A moment hierarchy for spins 1/2 on a truncated icosahedron

All 60 sites have spin s = 1/2. H = Σ J Sᵢ·Sⱼ over 90 bonds:
J = 1 on the path 1–2–…–60, 1–9, 1–16, 2–7, 3–18, 4–20, 5–23, 6–25, 8–27, 10–14, 11–28, 12–46, 13–43, 15–41, 17–40, 19–38, 21–36, 22–34, 24–32, 26–30, 29–47, 31–49, 33–50, 35–52, 37–54, 39–55, 42–56, 44–57, 45–60, 48–60, 51–59, 53–58
It has 1.2×10¹⁸ states and 120 site symmetries. Enclose its ground-state energy E₀.

Bounds are rounded outwards (lower ones down, upper ones up), and μ is rounded up. Gaps and percentages come from the printed bounds.

Luttinger–Tisza. The matrix J has det(x − J) = (x + 2)⁴(x − 1)⁹(x − 3)(x² + x − 4)⁴(x² − x − 3)⁵(x² + x − 1)⁵(x² + 3x + 1)³(x⁴ − 3x³ − 2x² + 7x + 1)³. Its lowest eigenvalue is about −2.6180 (3-fold), so J + μ ⪰ 0 for μ = 2.619. Then H + ½Σ μSᵢ² is a sum of squares, and E₀ ≥ −½Σ μ s(s+1) = −½(60×2.619×0.75) ≥ −58.928. With s² instead, unentangled states have ⟨H⟩ ≥ −19.643.

Or split H into solvable pieces and their symmetry images, and add up the minima. S(A) sums the spins on the sites A:
  0.5 S₁·S(2,9,16) ≥ −0.5×(1/2)×(3/2 + 1) = −0.625 [60 images]
Pairs in several pieces get their full J: 2×0.5 = 1 on 1–2, 1–16 (and pairs equivalent by symmetry). So E₀ ≥ −60×0.625 = −37.5. Luttinger–Tisza's optimum would make 0.5 S₁·S(2,9,16) ≈ −0.98, below its minimum.

Singlets on 1–16, 2–3, 4–20, 5–23, 6–25, 7–8, 9–10, 11–12, 13–43, 14–15, 17–18, 19–38, 21–36, 22–34, 24–32, 26–30, 27–28, 29–47, 31–49, 33–50, 35–52, 37–54, 39–55, 40–41, 42–56, 44–57, 45–46, 48–60, 51–59, 53–58 give E₀ ≤ −30×0.75 = −22.5.

Matrix-product states of spin 0 keeping 10, 30, 100 and 300 multiplets (210 s) certify E₀ ≤ −28.648, −30.016, −30.689 and −30.998. From below, minimize ⟨H⟩ over moments that obey ⟨O†O⟩ ≥ 0 for O in a growing span of operators, and two commutator conditions that any ground state meets. Quadratics are Sᵢ·Sⱼ, Sᵢ×Sⱼ and the symmetric traceless tensors SᵢᵃSⱼᵇ. Gaps are relative to the best trial energy, −30.998:
  the identity and the 60 spins, which is Luttinger–Tisza with the best μ (23 moments, <0.1 s): E₀ ≥ −58.906, gap 90%
  + quadratics on the 90 bonds (158 moments, 0.3 s): E₀ ≥ −34.283, gap 11%
  + quadratics on 270 pairs within distance 2 (957 moments, 7 s): E₀ ≥ −33.601, gap 8.4%
  + ⟨[H, Sᵢ·Sⱼ×Sₖ]⟩ = 0 on connected sites (957 moments, 6 s): E₀ ≥ −33.590, gap 8.4%
  + ⟨[O†, [H, O]]⟩ ≥ 0 on bonds (957 moments, 7 s): E₀ ≥ −32.932, gap 6.2%
  + Sᵢ(Sⱼ·Sₖ) and Sᵢ·Sⱼ×Sₖ on connected sites (3095 moments, 48 s): E₀ ≥ −31.897, gap 2.9%
So −0.5317 ≤ E₀/60 ≤ −0.5166. Entanglement gains at least −19.643 + 30.998 = 11.355, and the enclosure's width, 0.899, is 7.9% of that.

The quadratics gain 25.305 in reaching −33.601. That bound falls to −33.756 (under 1% of the gain lost) without Sᵢ·Sⱼ, falls to −34.964 (5% of the gain lost) without Sᵢ×Sⱼ and falls to −33.618 (under 1% of the gain lost) without the tensors.

Uncertified mean ⟨Sᵢ·Sⱼ⟩ in the last relaxation (trial state in brackets), for 870 of the 1770 pairs:
  distance 1: −0.307 (−0.281) on 60 pairs like 1–2, −0.450 (−0.471) on 30 pairs like 1–16
  distance 2: 0.166 (0.153) on 120 pairs like 1–3, 0.067 (0.057) on 60 pairs like 1–7
  distance 3: −0.088 (−0.059) on 60 pairs like 1–4, −0.060 (−0.048) on 120 pairs like 1–6, −0.170 (−0.154) on 60 pairs like 1–14
  distance 4: 0.084 (0.054) on 120 pairs like 1–5
  distance 5: −0.005 (−0.001) on 120 pairs like 1–21
  distance 6: 0.056 (0.021) on 120 pairs like 1–22
The pieces' gap of 21% arises as the trial state's unrounded correlations give 0.5 S₁·S(2,9,16) ≈ −0.52 against −0.625.

With ⟨H⟩ at most the trial energy, quadratics and commutators certify that in any ground state ⟨Sᵢ·Sⱼ⟩, averaged over the 60 pairs like 1–2, is in [−0.383, −0.234], out of [−0.75, 0.25]. Likewise S(S+1) ≤ 65.1, so the total spin is at most 7.